22 free fermions in a polyomino of 13 squares

· · · A B ·
· C D E F ·
G H · · I J
K L · · · ·
M · · · · ·

A to M are unit squares. Spinless fermions fill the lowest 22 levels λₙ of the continuum −∇² in their union, which has hard walls. Bound each level and the total energy. Which level is sin πx sin πy?

Bounds are rounded outwards (lower ones down, upper ones up). Gaps and percentages come from the printed bounds.

With area 13, the Li–Yau bound on the sum is 2π×22²/13 ≥ 233.9. Cutting the region into rectangles, and freeing each side that isn't entirely wall, lowers every level. A rectangle's levels are π² times the sum of (half-waves/length)² along x and y:

piece | size | hard on | levels/π²
ABEF | 2×2 | right, top | (1/4)² + (1/4)² = 1/8; (1/4)² + (3/4)² = 5/8; (3/4)² + (1/4)² = 5/8; (3/4)² + (3/4)² = 9/8; (1/4)² + (5/4)² = 13/8; (5/4)² + (1/4)² = 13/8; (3/4)² + (5/4)² = 17/8; (5/4)² + (3/4)² = 17/8; too high: (1/4)² + (7/4)² = 25/8
C | 1×1 | left, top | (1/2)² + (1/2)² = 1/2; (1/2)² + (3/2)² = 5/2; (3/2)² + (1/2)² = 5/2; too high: (3/2)² + (3/2)² = 9/2
D | 1×1 | bottom, top | 0 + 1 = 1; 1 + 1 = 2; too high: 0 + 2² = 4
GHKL | 2×2 | left, right | (1/2)² + 0 = 1/4; (1/2)² + (1/2)² = 1/2; 1 + 0 = 1; (1/2)² + 1 = 5/4; 1 + (1/2)² = 5/4; 1 + 1 = 2; (3/2)² + 0 = 9/4; (1/2)² + (3/2)² = 5/2; (3/2)² + (1/2)² = 5/2; too high: 1 + (3/2)² = 13/4
IJ | 2×1 | left, right, bottom | (1/2)² + (1/2)² = 1/2; 1 + (1/2)² = 5/4; (1/2)² + (3/2)² = 5/2; (3/2)² + (1/2)² = 5/2; too high: 1 + (3/2)² = 13/4
M | 1×1 | left, right, bottom | 1 + (1/2)² = 5/4; too high: 1 + (3/2)² = 13/4

Hard partitions raise every level:

piece | size | levels/π²
ABEF, GHKL | 2×2 | (1/2)² + (1/2)² = 1/2; (1/2)² + 1 = 5/4; 1 + (1/2)² = 5/4; 1 + 1 = 2; (1/2)² + (3/2)² = 5/2; (3/2)² + (1/2)² = 5/2; 1 + (3/2)² = 13/4; (3/2)² + 1 = 13/4; too high: (1/2)² + 2² = 17/4
CD, IJ | 2×1 | (1/2)² + 1 = 5/4; 1 + 1 = 2; (3/2)² + 1 = 13/4; too high: (1/2)² + 2² = 17/4
M | 1×1 | 1 + 1 = 2; too high: 1 + 2² = 5

Crouzeix–Raviart levels μₙ on triangles of diameter at most h give 1/λₙ ≤ 1/μₙ + (0.1893h)² (Liu). This proves λ₂₅ ≥ 33.8, which lets the Lehmann–Goerisch method turn 24 piecewise polynomial Ritz functions into lower bounds. Level by level, there are four lower bounds and two upper ones:

n | ≥ cut | ≥ enclosing 6×5 box | ≥ Liu | ≥ Lehmann | ≤ Ritz | ≤ partitioned
1 | 1.23 | 0.66 | 4.44 | 4.46971 | 4.46973 | 4.94
2 | 2.46 | 1.49 | 4.46 | 4.49048 | 4.49050 | 4.94
3 | 4.93 | 1.85 | 8.61 | 8.70419 | 8.70423 | 12.34
4 | 4.93 | 2.67 | 9.02 | 9.12568 | 9.12572 | 12.34
5 | 4.93 | 2.86 | 10.03 | 10.11310 | 10.11313 | 12.34
6 | 6.16 | 3.82 | 11.06 | 11.15321 | 11.15324 | 12.34
7 | 6.16 | 4.04 | 12.06 | 12.14566 | 12.14569 | 12.34
8 | 9.86 | 4.64 | 12.22 | 12.29297 | 12.29298 | 12.34
9 | 9.86 | 4.78 | 13.72 | 13.81328 | 13.81330 | 19.74
10 | 11.10 | 5.96 | 15.34 | 15.43799 | 15.43802 | 19.74
11 | 12.33 | 6.02 | 16.66 | 16.77832 | 16.77835 | 19.74
12 | 12.33 | 6.59 | 18.37 | 18.50736 | 18.50739 | 19.74
13 | 12.33 | 7.24 | 19.60 | 19.73920 | 19.73921 | 19.74
14 | 12.33 | 7.41 | 21.35 | 21.56407 | 21.56414 | 24.68
15 | 16.03 | 7.93 | 22.54 | 22.80158 | 22.80168 | 24.68
16 | 16.03 | 8.43 | 22.92 | 23.21990 | 23.22006 | 24.68
17 | 19.73 | 8.78 | 24.09 | 24.37195 | 24.37205 | 24.68
18 | 19.73 | 10.14 | 25.20 | 25.47155 | 25.47177 | 32.08
19 | 20.97 | 10.26 | 26.89 | 27.19227 | 27.19268 | 32.08
20 | 20.97 | 10.40 | 27.79 | 28.11498 | 28.11539 | 32.08
21 | 22.20 | 10.70 | 30.10 | 30.55806 | 30.55967 | 32.08
22 | 24.67 | 10.96 | 30.53 | 30.98175 | 30.98370 | 32.08

Below, bracketing sums the cut and partitioned columns, and the finer Liu row and the last row sum theirs. The other rows are separate runs. Rows with a polynomial degree use Lehmann–Goerisch and Ritz, on meshes that are plain or graded towards the re-entrant corners. Liu's totals are compared with the last upper bound.

method | size | total ≥ | total ≤ | gap/upper | time
bracketing | 6 and 5 pieces | 271 | 442 | 39% | –
Liu, h = 0.35 | 576 edges | 340.9 | – | 13% | 60 ms
Liu, h = 0.088 | 9792 edges | 387.0 | – | 1.0% | 1.2 s
degree 2 | 161 functions | no bound, as Ritz value 24 is 35.85 | 411.0 | – | 9 ms
degree 3 | 397 functions | 378 | 393 | 3.8% | 30 ms
degree 3, graded | 1009 functions | 387.3 | 391.7 | 1.1% | 70 ms
degree 5, graded | 4661 functions | 391.0472 | 391.0527 | 0.0014% | 0.4 s

The function sin πx sin πy vanishes on every grid line, so 2π² = 19.739… is an exact level. Only the enclosure of λ₁₃ contains it, so it is that level, and simple. It has 13 nodal domains, which is all that Courant's theorem allows.